Replacing the long-range repulsion in a C₁₂H₁₀ hydrocarbon with two squares by a short-range lower bound

The molecule is C₁₂H₁₀, with the SMILES C=CC1=C(C=C)C(C2=CC=C2)=C1. Its 12 carbons, numbered in that order, have one π orbital each, and the 13 bonds are 1–2–3–4–5–6, 7–8–9–10–11, 3–12, 4–7, 7–12 and 8–11. The Hamiltonian is H = −t Σ hᵢⱼ + U Σ nᵢ↑nᵢ↓ + Σ Vᵢⱼ(nᵢ − 1)(nⱼ − 1), where hᵢⱼ = Σσ (c†ᵢσ cⱼσ + h.c.) hops along a bond. Here t = 2.4 eV and U = 11.26 eV. The geometry is idealized as flat, with bonds of 1.4 Å, regular rings, radial bonds from the rings and 120° angles in the chains; 1–2–3–4, 7–4–5–6 and 4–7–8–11 are trans. The last sum has each pair of atoms once. At r Å apart, Vᵢⱼ is Ohno's form U/√(1 + (Ur/14.4)²) rounded to 0.01 eV, which at the shortest distances gives 7.59 eV at 1.40 Å, 6.11 eV at 1.98 Å and 5.25 eV at 2.425 Å.

E₀ is the lowest energy of this finite Pariser–Parr–Pople model with 12 π electrons. How much of the repulsion can a short-range model keep, while staying below it as an operator?

Bounds are rounded outwards (lower ones down, upper ones up), and the uniform repulsion W is rounded down. Errors come from the printed numbers.

Up to one-body terms the repulsion is ½Σᵢⱼ Vᵢⱼnᵢnⱼ, with Vᵢᵢ = U. Some of its rows are:
atom 1: 11.26, 7.59, 5.25, 3.60, 2.93, 2.96, 3.24, 2.50, 2.07, 1.88, 2.18, 4.30
atom 2: 7.59, 11.26, 7.59, 4.99, 3.98, 4.06, 3.98, 2.91, 2.40, 2.09, 2.40, 4.99
atom 3: 5.25, 7.59, 11.26, 7.59, 4.99, 4.30, 6.11, 3.98, 3.09, 2.61, 3.09, 7.59
atom 4: 3.60, 4.99, 7.59, 11.26, 7.59, 5.25, 7.59, 4.99, 3.98, 3.09, 3.49, 6.11
atom 5: 2.93, 3.98, 4.99, 7.59, 11.26, 7.59, 4.99, 3.98, 3.72, 2.80, 2.91, 3.98
atom 6: 2.96, 4.06, 4.30, 5.25, 7.59, 11.26, 3.60, 2.93, 2.76, 2.21, 2.29, 3.24

Put xᵢ = nᵢ − 1, so that Σxᵢ = 0; all eigenvalues below are on such neutral vectors. If V − W is positive semidefinite on them, dropping ½x·(V − W)x can only lower the energy. This is Onsager's argument, and it leaves the repulsion W and a one-body potential. The simpler model's ground state, tried in the full H, also gives an upper bound. A uniform on-site W can be as large as V's least eigenvalue, 1.612 eV, whose charge pattern is (0.07, −0.17, 0.40, −0.47, 0.21, −0.06, 0.49, −0.37, 0.16, −0.11, 0.17, −0.31). With W = 1.61 eV, the dropped term's mean in H's numerical ground state is spread over V's eigenvectors as follows.

eigenvalue v | ⟨x²⟩ along it | ½(v − 1.61)⟨x²⟩
1.612 | 0.6128 | 0.001
2.013 | 0.5177 | 0.104
2.580 | 0.5707 | 0.277
2.992 | 0.4836 | 0.334
4.089 | 0.4720 | 0.585
4.641 | 0.3339 | 0.506
5.344 | 0.3109 | 0.580
5.531 | 0.2898 | 0.568
11.245 | 0.1455 | 0.701
12.948 | 0.0689 | 0.391
21.266 | 0.0523 | 0.514

A small semidefinite program then chooses, for each of three ranges, a W that is positive semidefinite on neutral vectors and makes that mean nearly least, and V − W ⪰ 0 is checked exactly after rounding. The longest-ranged W is not shown. The table has each entry where some W isn't 0.

atom or pair | V | W on-site | W up to one bond
1 | 11.26 | 3.85 | 6.19
2 | 11.26 | 2.32 | 5.01
3 | 11.26 | 0.64 | 3.84
4 | 11.26 | 1.33 | 2.93
5 | 11.26 | 1.50 | 5.59
6 | 11.26 | 5.01 | 6.91
7 | 11.26 | 1.25 | 4.04
8 | 11.26 | 1.15 | 2.88
9 | 11.26 | 2.03 | 5.19
10 | 11.26 | 2.88 | 6.36
11 | 11.26 | 1.71 | 4.34
12 | 11.26 | 2.47 | 4.69
1–2 | 7.59 | 0 | 2.16
2–3 | 7.59 | 0 | 1.61
3–4 | 7.59 | 0 | 0.88
3–12 | 7.59 | 0 | 1.01
4–5 | 7.59 | 0 | 1.21
4–7 | 7.59 | 0 | 0.77
5–6 | 7.59 | 0 | 2.89
7–8 | 7.59 | 0 | 1.23
7–12 | 7.59 | 0 | 1.38
8–9 | 7.59 | 0 | 0.71
8–11 | 7.59 | 0 | 0.24
9–10 | 7.59 | 0 | 2.39
10–11 | 7.59 | 0 | 1.91

Each interacting model's energy is certified by Barta's inequality in Lieb's cone of spin-reflection-positive states, in about 17 s. The best determinant found, which breaks spin symmetry with |n↑ − n↓| up to 0.65, gives −23.279 eV, which is 1.341 eV above the last row's upper bound. Errors are measured from that bound, as shares of this correlation energy.

W | largest eigenvalue of V − W | dropped term's mean in H's state | Σ⟨nᵢ↑nᵢ↓⟩ in the simpler model | E₀ ≥ | E₀ ≤ | lower bound's error
none (Hartree) | 21.27 | 7.667 | degenerate | −34.463 | – | 734%
uniform on-site | 19.66 | 4.561 | 2.48 | −30.214 | −23.270 | 417%
on-site | 19.14 | 3.615 | 2.35 | −29.064 | −23.544 | 331%
up to one bond | 13.70 | 1.320 | 2.10 | −26.127 | −24.389 | 112%
up to two bonds | 9.16 | 0.739 | 2.02 | −25.410 | −24.561 | 59%
all of V | 0.00 | 0.000 | 1.93 | −24.621 | −24.620 | –

Cutting V off in the fluctuations x, while keeping the one-body potential, isn't safe. Taking U alone or U and the bonds' Vᵢⱼ as W leaves least eigenvalues of −9.65 and −10.48 eV in V − W, and gives energies of about −14.826 and −42.009 eV, the first of which is above E₀.